Partition function of an Ising spin glass on a bipyramid over a 6-gon

Spins σ = ±1 on sites a to h have H = −ΣJσσ′ over 18 bonds.
J = 1: ae, ag, bg, ch, de, dh, ef, fg
J = −1: ab, ac, ad, af, bc, bh, cd, eh, fh, gh
Bound ln Z at kT = 2.

Bounds are rounded outwards (lower ones down, upper ones up), and the gaps between them come from the printed numbers.

As a trial state, keep only the tree ad, ag, bh, ch, eh, fh, gh. Correlations multiply along it, with t = tanh(1/2) = 0.4621, so the other bonds' J⟨σσ⟩ are: ab via gh, −t³; ac via gh, t³; ae via gh, t³; af via gh, −t³; bc via h, t²; bg via h, t²; cd via hga, −t⁴; de via agh, −t⁴; dh via ag, t³; ef via h, t²; fg via h, t². Gibbs–Bogoliubov adds (4t² + t³ − 2t⁴)/T to 8 ln 2 + 7 ln cosh(1/2), so ln Z ≥ 6.816. Retuning the tree's correlations gives 7.191, with gh moving most, to −0.85.

If a random tree contains each bond with probability ρ, then H is the mean of tree models with couplings J/ρ, and convexity bounds ln Z from above. With the three trees
ab, ac, ad, af, ag, eh, gh
ae, bc, bg, cd, ch, de, fh
ac, ad, bh, de, dh, ef, fg
equally likely, ln Z ≤ 8 ln 2 + 5 ln cosh(3/2) + 2 ln cosh(3/4) ≤ 10.339. Over all 8,100 spanning trees, ρ is the effective resistance: 67/180 on ab, ac, ad, ae, af, ag, bh, ch, dh, eh, fh, gh; 19/45 on bc, bg, cd, de, ef, fg. That gives 10.215.

Any n sites can hold Σρ ≤ n − 1, and within that limit the best ρ evens out |J|/ρ. The densest part is the whole graph, with Σ|J| = 18 for seven tree bonds. So ln Z ≤ 8 ln 2 + 7 ln cosh(9/7) ≤ 10.209, whatever the signs.

Splitting Z by the relative signs of some spins merges them into one, which feels the sum of their fields. Each line bounds one branch's ln Z with its own best ρ, after any constant ΣJσσ′/T among the merged spins.
a = h: field −2b − 2f; 7 ln 2 + 3 ln cosh(1) + 3 ln cosh(2/3) ≤ 6.7759
a = −h: field −2c − 2d + 2e + 2g; 7 ln 2 + 3 ln cosh(4/3) + 3 ln cosh(1) ≤ 8.2755
a = h = d: field −2b − c + e − 2f; 6 ln 2 + 5 ln cosh(1) ≤ 6.328
a = h = −d: field −2b + c − e − 2f; 6 ln 2 + 5 ln cosh(1) ≤ 6.328
a = −h = d: field −3c + 3e + 2g; −1 + 6 ln 2 + 2 ln cosh(3/2) + 3 ln cosh(1) ≤ 6.172
a = −h = −d: field −c + e + 2g; 1 + 6 ln 2 + ln cosh(1) + 4 ln cosh(3/4) ≤ 6.626
a = h = d = b: field −2c + e − 2f + g; −1 + 5 ln 2 + 4 ln cosh(1) ≤ 4.201
a = h = d = −b: field e − 2f − g; 1 + 5 ln 2 + 3 ln cosh(1) ≤ 5.768
a = h = −d = b: field −e − 2f + g; −1 + 5 ln 2 + 3 ln cosh(1) ≤ 3.768
a = h = −d = −b: field 2c − e − 2f − g; 1 + 5 ln 2 + 4 ln cosh(1) ≤ 6.201
a = −h = d = b: field −4c + 3e + 3g; −1 + 5 ln 2 + ln cosh(2) + 2 ln cosh(3/2) + ln cosh(1) ≤ 5.936
a = −h = d = −b: field −2c + 3e + g; −1 + 5 ln 2 + ln cosh(3/2) + ln cosh(1) + 2 ln cosh(3/4) ≤ 4.272
a = −h = −d = b: field −2c + e + 3g; 1 + 5 ln 2 + ln cosh(3/2) + ln cosh(1) + 2 ln cosh(3/4) ≤ 6.272
a = −h = −d = −b: field e + g; 1 + 5 ln 2 + 3 ln cosh(2/3) ≤ 5.089
The table sums Z over these branches and those of further splits, giving each its own retuned tree for the lower bound. The spins are picked greedily for the upper bound, in an untimed search. Gaps are relative to ln Z − 8 ln 2, which by enumeration is 1.951.
spins merged | ln Z ≥ | ln Z ≤ | gap | time
ah | 7.335 | 8.477 | 59% | 0.06 s
ahd | 7.405 | 7.764 | 18% | 0.1 s
ahdb | 7.448 | 7.633 | 9.5% | 0.2 s
ahdbf | 7.495 | 7.496 | 0.051% | 0.02 s

Of twelve rings of 3 bonds, abc, abg, acd, ade, aef, afg, cdh and deh are frustrated; of 27 rings of 4 bonds, 10 are frustrated. Enumeration gives the levels −10 (×6), −6 (×30), −2 (×102), 2 (×76), … and ln Z = 7.496. Bethe's choice ρ = 1 gives 7.707, which the bounds already show to be too high. At other temperatures, without branching, ln Z is bounded as follows.
T | tree ≥ | exact | reweighted ≤
8 | 5.60 | 5.68 | 5.91
4 | 5.85 | 6.06 | 6.91
1 | 11.61 | 11.88 | 18.74
1/2 | 21.40 | 21.79 | 36.70